Lower bounds from smaller clusters, for charges (+2, +3, −2, −3) of masses (5, 1, 1, 1)

Four point charges move in continuous three-dimensional space, with H = Σ pᵢ²/2mᵢ + Σᵢ<ⱼ qᵢqⱼ/rᵢⱼ and ħ = 1. Particles 1 to 4 have charges +2, +3, −2, −3 and masses 5, 1, 1, 1. E is the bottom of the spectrum, at zero total momentum. Labels such as 13 name groups of particles. Bound E by splitting H.

Bounds are rounded outwards (lower ones down, upper ones up). Gaps, and percentages of them, come from the printed numbers.

If H is split into pieces, E is at least the sum of their ground energies. An attraction −g/r with kinetic energy νk²/2, where the momentum k is conjugate to the separation, has the ground energy −g²/(2ν). An isolated pair has ν = 1/mᵢ + 1/mⱼ:
attracting pairs | g | ν | energy alone
13 | 4 | 1.2 | −20/3
14 | 6 | 1.2 | −15
23 | 6 | 2 | −9
24 | 9 | 2 | −20.25

Drop the repulsions (12, 34) and divide each particle's kinetic energy equally among its attractions. Rounded down, the pairs get ν₁₃ = ν₁₄ = 0.6; ν₂₃ = ν₂₄ = 1, so E ≥ −½[16/0.6 + 36/0.6 + 36/1 + 81/1] ≥ −101.834. Better, particle 1 gives 0.4 to 13 and 0.6 to 14; 2 gives 0.2 to 23 and 0.8 to 24; 3 gives 0.43 to 13 and 0.57 to 23; 4 gives 0.65 to 14 and 0.35 to 24. Then ν₁₃ = 0.51; ν₁₄ = ν₂₃ = 0.77; ν₂₄ = 1.15, and E ≥ −½[16/0.51 + 2 × 36/0.77 + 81/1.15] ≥ −97.657.

At zero total momentum p₁ can be eliminated, and any combination Σcₙpₙ with cⱼ − cᵢ = 1 (and c₁ = 0) is conjugate to the separation of i and j. A semidefinite program picks
k₁₃ = 0.323p₂ + p₃ + 0.181p₄, ν₁₃ = 0.741
k₁₄ = 0.496p₂ + 0.262p₃ + p₄, ν₁₄ = 0.925
k₂₃ = −0.467p₂ + 0.533p₃ − 0.127p₄, ν₂₃ = 1.254
k₂₄ = −0.622p₂ − 0.153p₃ + 0.378p₄, ν₂₄ = 1.603
To three decimals, Σνk² is 1.199p₂² + 1.198p₃² + 1.199p₄² + 0.4p₂·p₃ + 0.399p₂·p₄ + 0.398p₃·p₄, and twice the kinetic energy is 1.2p₂² + 1.2p₃² + 1.2p₄² + 0.4p₂·p₃ + 0.4p₂·p₄ + 0.4p₃·p₄. Unrounded, the latter minus the former is positive semidefinite. So E ≥ −½[16/0.741 + 36/0.925 + 36/1.254 + 81/1.603] ≥ −69.875.

A triple can also keep part of a repulsion. Each takes a positive part of the kinetic form, which fixes its three ν (rounded here, with their shares of the isolated values; the rest of each is spent in triples that lack that pair). Its energy is at least inf (hφ)/φ for its Hamiltonian h and any φ > 0 (Barta). Here log φ is a polynomial of 255 terms in compactified distances, and Bernstein expansions verify the infimum. With optimized shares:
134: potential −2.52/r₁₃ − 1.74/r₁₄ + 2.1/r₃₄, with ν₁₃ = 0.5840 (49%), ν₁₄ = 0.3268 (27%), ν₃₄ = 0.2065 (10%). Its pair 13 alone would have −5.437, and the triple is above −5.4713.
234: potential −4.5/r₂₃ − 3.15/r₂₄ + 3.9/r₃₄, with ν₂₃ = 1.2364 (62%), ν₂₄ = 0.7164 (36%), ν₃₄ = 0.1822 (9.1%). Its pair 23 alone would have −8.189, and the triple is above −8.3197.
123: potential −1.48/r₁₃ − 1.5/r₂₃ + 1.02/r₁₂, with ν₁₃ = 0.4824 (40%), ν₂₃ = 0.5618 (28%), ν₁₂ = 0.0191 (1.6%). Its pair 13 alone would have −2.270, and the triple is above −3.2317.
124: potential −4.26/r₁₄ − 5.85/r₂₄ + 4.98/r₁₂, with ν₁₄ = 0.8500 (71%), ν₂₄ = 1.2640 (63%), ν₁₂ = 0.1846 (15%). Its pair 24 alone would have −13.54, and the triple is above −13.6177.
So E ≥ −5.4713 − 8.3197 − 3.2317 − 13.6177 ≥ −30.641.

From above, 200 correlated Gaussians give E ≤ −27.701, in ball arithmetic. Relative to that energy:
pieces | E ≥ | gap | seconds
pairs, equal shares | −101.834 | 268% | –
pairs, tuned shares | −97.657 | 253% | –
pairs, mixed momenta | −69.875 | 152% | 0.05
triples | −30.641 | 11% | 110
Thus −30.641 ≤ E ≤ −27.701, from the row for triples. Triples close 93% of the gap that pairs leave.

The rest is uncertified. The triples' own trial energies add up to −30.473, so up to about 5.7% of their gap comes from bounding them, and the rest from the splitting. With the repulsions dropped, the best triples would give about −67.7. In the Gaussian state the repulsion is 12.2 (12) and 10.7 (34), or 54% of the pairs' gap of 42.174. Each triple's mean in that state exceeds its bound. The last column is the loss, relative to |E|, of the best splitting without that triple and its copies.
triple | mean | excess, over all copies | loss without it
134 | −4.8085 | 0.6628 | 4.3%
234 | −7.2669 | 1.0528 | 25%
123 | −2.7507 | 0.4810 | 2.2%
124 | −12.8758 | 0.7419 | 44%

The relaxations' optimal ⟨1/r⟩, beside the Gaussian state's:
pairs | coupling | pairs' optimum | triples' optimum | Gaussians
12 | +6 | dropped | 1.9 | 2.04
13 | −4 | 5.40 | 3.1 | 2.73
14 | −6 | 6.49 | 3.7 | 3.36
23 | −6 | 4.78 | 2.5 | 2.23
24 | −9 | 5.61 | 3.6 | 3.76
34 | +6 | dropped | 1.6 | 1.78